Cutting a seven-site cluster with nine bonds into fragments: lower bounds in the Hubbard model

The seven sites have one orbital each, and the nine bonds are 1–2–3–4–5, 6–7, 1–4, 2–5, 2–7 and 4–6. The Hamiltonian is H = −t Σ hᵢⱼ + U Σ nᵢ↑nᵢ↓, where hᵢⱼ = Σσ (c†ᵢσ cⱼσ + h.c.) hops along a bond. Here t = −1 and U = 4, so energies are in units of |t|.

We bound E₀, the lowest energy of this finite lattice model with six electrons, using interacting pieces of at most six sites.

Bounds are rounded outwards (lower ones down, upper ones up), unless marked “about”. Gaps and percentages come from the printed numbers.

From above, the best determinant found, with Sᶻ = 1, gives −4.868 and a Lanczos vector of spin 1 over 1225 determinants gives E₀ ≤ −5.633, with a hopping energy of −7.48. For a lower bound, put xᵢ = nᵢ − 1 and qᵢ = xᵢ²/2. Since Σxᵢ = −1, the on-site terms equal 4Σqᵢ − 2, and any multiple μ(Σxᵢ + 1) can be subtracted. If H is cut into pieces, E₀ is at least the sum of their lowest eigenvalues, each taken over all electron numbers N and spins S (Anderson's bound).

Start with the connected triples. Each term is shared equally among those of the 17 pieces that contain it. Here μ = −1.2, which leaves a constant of −0.8. Like pieces share a row.

piece | how many | N, S | energy ≥
0.25(h₁₂ + h₂₃) + (4/7)(q₁ + q₃) + 0.4q₂ + (6/35)(x₁ + x₃) + 0.12x₂ | 6 | 2, 0 | −0.470
0.25(h₁₂ + h₁₄) + (4/7)q₁ + 0.4(q₂ + q₄) + (6/35)x₁ + 0.12(x₂ + x₄) | 3 | 2, 0 | −0.483
0.25(h₁₂ + h₂₇) + (4/7)q₁ + 0.4q₂ + 0.8q₇ + (6/35)x₁ + 0.12x₂ + 0.24x₇ | 6 | 2, 0 | −0.446
0.25h₂₇ + 0.5h₆₇ + 0.4q₂ + 0.8(q₆ + q₇) + 0.12x₂ + 0.24(x₆ + x₇) | 2 | 3, 1/2 | −0.765

So E₀ ≥ −0.8 − 6×0.470 − 3×0.483 − 6×0.446 − 2×0.765 = −9.275. The pieces' ground states disagree: ⟨h₂₇⟩ is −1.32 in {1, 2, 7} but −0.75 in {2, 6, 7} (the symmetry-averaged trial state has −1.07), and ⟨q₂⟩ is 0.055 in {2, 6, 7} but 0.247 in {2, 4, 5} (the trial state has 0.188). Moving a little of a term to the piece where it contributes the higher energy raises the sum.

The next table tunes the shares, then adds a free-electron piece that spans the whole graph (its minimum is −Σ|one-electron levels|), and then lets overlapping pieces trade terms Sᵢ·Sⱼ, xᵢxⱼ and longer hops that cancel in the sum. Each entry has its own tuned μ. A piece that lies inside a larger one is dropped. A linking piece is a bond that those rings miss, with its neighbours if that makes at most six.

pieces | how many | sites in each | equal | tuned | free piece | trades | gap/hopping energy | seconds
bonds | 9 | 2 | −12.071 | −11.923 | −7.670 | −7.670 | 27% | 0.3
stars (a site and its neighbours) | 7 | 3–5 | −8.042 | −6.716 | −6.592 | −6.573 | 13% | 1.1
connected triples | 17 | 3 | −9.209 | −8.823 | −7.213 | −7.100 | 20% | 0.6
squares with linking pieces | 6 | 4–6 | −7.011 | −6.373 | −6.306 | −6.142 | 6.8% | 3.4
connected sets of four | 24 | 4 | −8.071 | −6.843 | −6.677 | −6.470 | 11% | 1.5
fused squares (joined in pairs where they share a bond) with linking pieces | 4 | 4–6 | −6.571 | −5.991 | −5.991 | −5.872 | 3.2% | 4.2
bonds with all their neighbours | 5 | 4–6 | −6.304 | −5.753 | −5.753 | −5.696 | 0.84% | 8.6

For the bonds with all their neighbours, the three steps remove 82%, 0% and 8% of the equal shares' gap. Without the free piece, the tuned bonds and connected triples do worse than simply dropping U, which gives about −8.42.

Here is a whole certificate on the bonds with all their neighbours, with the shares from the column “tuned” rounded. Here μ = −1.23, which leaves a constant of −0.77. Two pieces are left with no terms. Copies are images under the symmetries of H. A piece's slack is its mean in the symmetry-averaged trial state less its bound.

piece | copies | N, S | energy ≥ | slack
0.38(h₁₂ + h₂₃ + h₂₅) + 0.62(h₁₄ + h₃₄ + h₄₅) + 0.48h₄₆ + 2(q₁ + q₃ + q₅) + 0.71q₂ + 2.67q₄ + 0.84q₆ + 0.615(x₁ + x₃ + x₅) + 0.27x₂ + 0.73x₄ + 0.31x₆ | 2 | 6, 1 | −1.726 | 0.038
0.52(h₂₇ + h₄₆) + h₆₇ + 0.62(q₂ + q₄) + 3.16(q₆ + q₇) + 0.23(x₂ + x₄) + 0.92(x₆ + x₇) | 1 | 3, 1/2 | −1.535 | 0.048

So E₀ ≥ −0.77 − 2×1.726 − 1.535 = −5.757. The slacks of all copies add up to 0.124, which is this certificate's gap, and 61% of that lies in the piece on {1, 2, 3, 4, 5, 6} and its image. The best entry in the table of all the cuts gives −5.696 ≤ E₀ ≤ −5.633.